Model of an ion on its second red and first blue sidebands: bounds on ⟨a†a⟩

A doublet (σz = ±1, σ₊ = σ₋† = |↑⟩⟨↓|) couples to an untruncated oscillator a. In units of a's quantum,
H = a†a + σz + 0.1(a²σ₊ + a†²σ₋) + 0.8(a†σ₊ + aσ₋).
Enclose ⟨a†a⟩ in the lowest of the states that H connects to |0,↓⟩ (no quanta).

Bounds are rounded outwards (lower ones down, upper ones up), and pivots are rounded down. Widths come from the printed numbers.

a²σ₊ annihilates |0,↓⟩, and a†σ₊ and a†²σ₋ alternately generate |0,↓⟩, |1,↑⟩, |3,↓⟩, |4,↑⟩, |6,↓⟩, …. In this chain d(n) = ⟨n|H|n⟩ and β(n) = ⟨n−1|H|n⟩², counting sites from 0.
|3j,↓⟩: d(2j) = 3j − 1, β(2j) = 0.01(3j)(3j−1).
|3j+1,↑⟩: d(2j+1) = (3j+1) + 1 = 3j + 2, β(2j+1) = 0.64(3j+1).
Thus d = −1, 2, 2, 5, 5, 8, 8, 11, … and β = 0, 0.64, 0.06, 2.56, 0.3, 4.48, 0.72, 6.4, ….

The lowest state is a trial state for H + εa†a, whose lowest level therefore obeys E(ε) ≤ E(0) + ε⟨a†a⟩. So E(0) is needed from above, and E(±ε) from below. The state ψ = (100, −25, 2, −1) has Σψ² = 10630 and Σdψ² = −10000 + 1250 + 8 + 5 = −8737, and the links subtract 2(2500√0.64 + 50√0.06 + 2√2.56) ≥ 4030.8, so ⟨H⟩ ≤ (−8737 − 4030.8)/10630 ≤ −1.2011. Its own value of a†a, (625 + 12 + 4)/10630 ≈ 0.0603, is no bound.

For ε = 0.05, d(2j) = 3.15j − 1 and d(2j+1) = 3.15j + 2.05. For any weight q > 0, a link can lower the energy by at most qψ(n)² + (β/q)ψ(n−1)², by a completed square. So H ≥ diag R, with R(n) = d(n) − q(n) − β(n+1)/q(n+1) and q(0) = 0. The weights q(2j) = 0.625(3j) and q(2j+1) = 0.625(3j+1) give
R(2j) = 3.15j − 1 − 0.625(3j) − 1.024 = 1.275j − 2.024,
R(2j+1) = 3.15j + 2.05 − 0.625(3j+1) − 0.016(3j+2) = 1.227j + 1.393.
Beyond site 3, R(n) ≥ R(4) = 0.526 ≥ x = −1.1984, so there the pivots of H − x, eliminated inwards by p(n) = d(n) − x − β(n+1)/p(n+1), are at least q(n). From q(4) = 3.75, rounding down:
p(3): 6.3984 − 0.3/3.75 → 6.3184
p(2): 3.3484 − 2.56/6.3184 → 2.9432
p(1): 3.2484 − 0.06/2.9432 → 3.228
p(0): 0.1984 − 0.64/3.228 → 0.0001
All are positive, so E(0.05) ≥ −1.1984.

For ε = −0.05, d(2j) = 2.85j − 1 and d(2j+1) = 2.85j + 1.95. The same q gives R(2j) = 0.975j − 2.024 and R(2j+1) = 0.927j + 1.293. Beyond site 3, R(n) ≥ R(4) = −0.074 ≥ x = −1.2045, and from q(4) = 3.75:
p(3): 6.0045 − 0.3/3.75 → 5.9245
p(2): 3.0545 − 2.56/5.9245 → 2.6223
p(1): 3.1545 − 0.06/2.6223 → 3.1316
p(0): 0.2045 − 0.64/3.1316 → 0.0001
So E(−0.05) ≥ −1.2045.

Hence ⟨a†a⟩ ≥ (−1.1984 + 1.2011)/0.05 = 0.054 and ⟨a†a⟩ ≤ (−1.2011 + 1.2045)/0.05 = 0.068. With more digits in the energies, and ⟨a†a⟩ ≈ 0.0610 as the scale:
last site kept | ε | lower | upper | width/⟨a†a⟩
1 | ±0.1 | 0.039 | 0.081 | 0.69
1 | ±0.01 | −0.14 | 0.25 | 6.4
1 | ±0.001 | −1.84 | 1.96 | 62
3 | ±0.1 | 0.0591 | 0.0631 | 0.066
3 | ±0.01 | 0.06057 | 0.06146 | 0.015
3 | ±0.001 | 0.0585 | 0.0636 | 0.084
6 | ±0.1 | 0.0591 | 0.0631 | 0.066
6 | ±0.01 | 0.06081 | 0.06121 | 0.0066
6 | ±0.001 | 0.060989 | 0.061029 | 6.6e-4

The curvature −E″(0) ≈ 0.038 adds about 0.038|ε| to the width at small ε, while errors in the energies are divided by |ε|. From the row with last site 6 and ε = ±0.001, 0.060989 ≤ ⟨a†a⟩ ≤ 0.061029.